8 repelling beads joined by 13 springs

Classical beads a to h move in a plane. Each of the springs ab, ad, bc, bd, bf, cd, ce, cf, ef, eg, eh, fg, gh has the energy r²/2, and each of the 28 pairs of beads adds −ln r, r being their distance. Springs can cross. Enclose the lowest energy E₀.

Bounds are rounded outwards (lower ones down, upper ones up), the best c down, and energies in other dimensions up. Gaps come from the printed bounds.

For any w > 0, −ln r ≥ m(w) − wr²/2 with m = (1 + ln w)/2, and equality at w = 1/r². Giving each pair a weight w leaves Σ m(w) plus a quadratic form in the positions, with the matrix Ω = L − L(w), where L is the springs' graph Laplacian and L(w) that of the weights. So Ω ⪰ 0 proves E₀ ≥ Σ m(w).

Equal weights. The degrees are 2, 4, 4, 3, 4, 4, 3, 2, and det(λ − L) = λ(λ − 4)(λ² − 8λ + 13)(λ⁴ − 14λ³ + 67λ² − 122λ + 58). Its lowest nonzero root, 0.7186, must cover the eigenvalue 8w of L(w), so w = 0.08982 (rounded down) and E₀ ≥ −19.74.

Paths. There are 13, 9, 5, 1 pairs at graph distances D = 1, 2, 3, 4. Try w = c/D². By Cauchy–Schwarz a pair's r² is at most D times the sum of r² along a shortest path, so it loads each spring there by c/D, shared equally among such paths. The loads, divided by c, are
bf ce: 1 + 3/2 + (7/3)/3 + (1/2)/4 = 3.4028
cd fg: 1 + 2/2 + 2/3 + (1/4)/4 = 2.7292
ab eh: 1 + (3/2)/2 + (5/3)/3 + (3/4)/4 = 2.4931
bc ef: 1 + 1/2 + (2/3)/3 + (1/4)/4 = 1.7847
cf: 1 + 1/2 + (1/3)/3 = 1.6111
ad gh: 1 + (1/2)/2 + (1/3)/3 + (1/4)/4 = 1.4236
bd eg: 1 + (1/2)/2 + (1/3)/3 = 1.3611
Loads up to 1 keep Ω ⪰ 0, so c ≈ 0.2939. The unrounded c gives m ≈ −0.1123, −0.8054, −1.2109, −1.4986 and E₀ ≥ −16.27. Testing Ω directly allows c = 0.3859, for −12.45.

Free weights. E is convex in the Gram matrix of the beads, so its minimum in 7 dimensions is easy to find, and its unrounded distances give the best w, here rounded down.
pairs | D | r | w | m
ab eh | 1 | 1.647 | 0.368 | 0.0002
ad gh | 1 | 1.091 | 0.839 | 0.4122
bc ef | 1 | 1.146 | 0.761 | 0.3634
bd eg | 1 | 0.962 | 1.08 | 0.5385
bf ce | 1 | 2.021 | 0.244 | −0.2053
cd fg | 1 | 1.777 | 0.316 | −0.0760
cf | 1 | 1.112 | 0.809 | 0.3940
ac fh | 2 | 2.724 | 0.134 | −0.5050
af ch | 2 | 3.668 | 0.0743 | −0.7998
be | 2 | 3.092 | 0.104 | −0.6317
bg de | 2 | 3.796 | 0.0693 | −0.8347
cg df | 2 | 2.831 | 0.124 | −0.5437
ae bh | 3 | 4.725 | 0.0447 | −1.0539
ag dh | 3 | 5.442 | 0.0337 | −1.1951
dg | 3 | 4.595 | 0.0473 | −1.0256
ah | 4 | 6.365 | 0.0246 | −1.3525
Ω has the diagonal 0.482, 1.329, 1.538, 0.491, 1.329, 1.538, 0.491, 0.482, and exact elimination finds only the positive pivots 0.482, 0.500, 1.49, 0.114, 0.541, 0.02, 0.008. So E₀ ≥ −10.415. Weights of 14 digits (<0.01 s) give −10.380410, and with the best of 150 descents in 2D,
−10.380410 ≤ E₀ ≤ −10.380409.

Relative to the spring energy, which the virial theorem fixes at 14, the gap is 67% with equal weights, 42% with paths, 15% with the best c and under 0.0001% with free weights. The relaxed optimum spans 2 dimensions (numerically), with Σx² = 35.6, 0.632 along its principal axes. In 1D the best found is −10.239.